Barta's bound for the XXZ model on a polyhedron of 12 triangles and 8 quadrilaterals

For 16 spins 1/2, H = Σ (−SᵢˣSⱼˣ − SᵢʸSⱼʸ + 2 SᵢᶻSⱼᶻ) over 34 bonds: the path 1–2–…–16, 1–3, 1–7, 2–4, 2–8, 3–6, 5–8, 5–12, 6–12, 6–13, 6–16, 7–16, 8–12, 8–16, 9–12, 9–16, 10–15, 11–14, 11–15, 13–16. Bound the lowest energy E with total Sᶻ = 0, and the step from E to the lowest energy with Sᶻ = 1.

Bounds are rounded outwards (lower ones down, upper ones up) unless marked “about”, and the stars' minima are rounded down. Errors and the step's range come from the printed bounds.

Every exchange element is −1/2, though the graph has odd loops, so E ≥ min Hψ/ψ for any ψ > 0 on the 12,870 configurations with 8 spins down. If a counts antiparallel bonds, ψ = 1 has Hψ/ψ = 17 − 1.5a. As a is at most 28 and averages 34×2×8×8/(16×15) = 272/15, −25 ≤ E ≤ −10.200.

Take ψ = tᵃ with t = 1.3. Exchanging an antiparallel bond's spins adds −½t^(the change in a) to the diagonal energy. The worst configuration at each a:
a | configurations | down spins of the worst | Hψ/ψ
28 | 4 | {2,3,5,7,9,11,13,15} | −11 − ½(4t⁻² + 8t⁻³ + 12t⁻⁴ + 4t⁻⁵) ≥ −16.644
26 | 8 | {2,5,6,7,9,11,13,15} | −9 − ½(t² + 2t⁻¹ + 5t⁻² + 7t⁻³ + 8t⁻⁴ + t⁻⁵ + 2t⁻⁶) ≥ −15.429
25 | 56 | {1,2,5,6,9,11,13,15} | −8 − ½(t + 3 + 3t⁻¹ + 6t⁻² + 5t⁻³ + 5t⁻⁴ + t⁻⁵ + t⁻⁶) ≥ −15.331
24 | 132 | {2,3,5,7,9,10,13,14} | −7 − ½(4t + 4 + 6t⁻² + 4t⁻³ + 4t⁻⁴ + 2t⁻⁵) ≥ −15.256
23 | 280 | {2,3,5,7,8,10,11,13} | −6 − ½(2t² + 2t + 3 + 3t⁻¹ + 6t⁻² + 5t⁻³ + 2t⁻⁴) ≥ −14.908
22 | 596 | {2,3,5,6,7,10,12,14} | −5 − ½(t⁶ + 2t² + 2 + 6t⁻¹ + 5t⁻² + 6t⁻³) ≥ −15.256
21 | 1200 | {2,3,7,8,10,11,12,13} | −4 − ½(4t² + 3t + 5 + 4t⁻¹ + 3t⁻² + 2t⁻³) ≥ −14.712
20 | 1664 | {1,2,5,6,10,12,13,15} | −3 − ½(6t² + 4t + 4 + 4t⁻¹ + 2t⁻²) ≥ −14.801
19 | 1936 | {1,3,5,8,9,10,12,14} | −2 − ½(t⁶ + t⁴ + 4t² + 3t + 3 + 5t⁻¹ + t⁻² + t⁻³) ≥ −15.118
18 | 2008 | {2,3,5,8,9,10,12,14} | −1 − ½(3t⁶ + 3t² + 2t + 2 + 6t⁻¹ + 2t⁻³) ≥ −15.839
17 | 1616 | {2,3,5,6,10,11,12,13} | −½(2t⁶ + 3t⁴ + 2t² + 5t + 1 + 3t⁻¹ + t⁻³) ≥ −15.933
16 | 1438 | {1,3,5,6,10,11,12,13} | 1 − ½(2t⁶ + 4t⁴ + 2t² + 8t) ≥ −16.430
15 | 848 | {2,3,5,8…12} | 2 − ½(4t⁶ + t⁴ + 2t³ + 2t² + t + 1 + 3t⁻¹ + t⁻³) ≥ −15.501
14 | 548 | {1,2,5,8…12} | 3 − ½(4t⁶ + 2t⁴ + 2t³ + 2t² + 4t) ≥ −15.997
13 | 344 | {1,2,3,4,10,11,13,15} | 4 − ½(t⁸ + t⁶ + 3t⁵ + 2t⁴ + 3 + 2t⁻¹ + t⁻⁵) ≥ −13.322
12 | 108 | {2,4,5,8…12} | 5 − ½(6t⁶ + 4t³ + 2t²) ≥ −15.565
11 | 56 | {1,2,3,4,9,10,11,15} | 6 − ½(t⁸ + t⁶ + 2t⁵ + 2t⁴ + 3t² + 2t) ≥ −10.897
10 | 24 | {1…5,8,9,12} | 7 − ½(t⁶ + 6t⁴ + 2t³ + t²) ≥ −7.024
8 | 4 | {1,2,3,4,10,11,14,15} | 9 − ½(4t⁸ + 4t⁵) ≥ −14.741
So E ≥ −16.644. Raising t worsens the row a = 16, and lowering it a = 28. Numerically, those values of a hold 0.27% and 20% of the true state's weight.

For comparison, a star of d bonds with Sᶻ = m has its lowest level at −Δ/4 − ½√((d+1)²/4 + (Δ² − 1)m²) if |m| ≤ (d − 1)/2, where Δ = 2 is the zz coupling. Its polarized states, at Δd/4, lie higher. H is half the sum of the stars of 3, 4 and 6 bonds around every site, with the minima −0.5 − ½√(2² + 3×1²), −0.5 − ½√(2.5² + 3×1.5²) and −0.5 − ½√(3.5² + 3×2.5²), so E ≥ ½(−4×1.823 − 8×2.303 − 4×3.284) = −19.426.

The eigenvector certifies −14.10754 ≤ E ≤ −14.10753. Barta's and Rayleigh's bounds, each optimized, with parameters counted after symmetry and errors relative to that upper end:
  tᵃ (1 parameter): −16.593 (18%) and −13.734 (2.6%)
  a factor per bond (7 parameters, 0.1 s): −15.426 (9.3%) and −13.908 (1.4%)
  + pairs at distance 2 (18 parameters, 0.1 s): −14.974 (6.1%) and −14.005 (0.73%)
  + all pairs (22 parameters, 0.1 s): −14.915 (5.7%) and −14.032 (0.54%)
Rayleigh's best t is about 1.514, and at its unrounded value Barta's bound is about −62.0.

With 7 spins down, such functions give [−14.157, −13.345]. So by them alone the step lies between −14.157 + 14.032 = −0.125 and −13.345 + 14.915 = 1.57, which doesn't even show its sign. That sector's eigenvector certifies [−13.39854, −13.39853], and the two eigenvectors narrow the difference to [0.70899, 0.70901].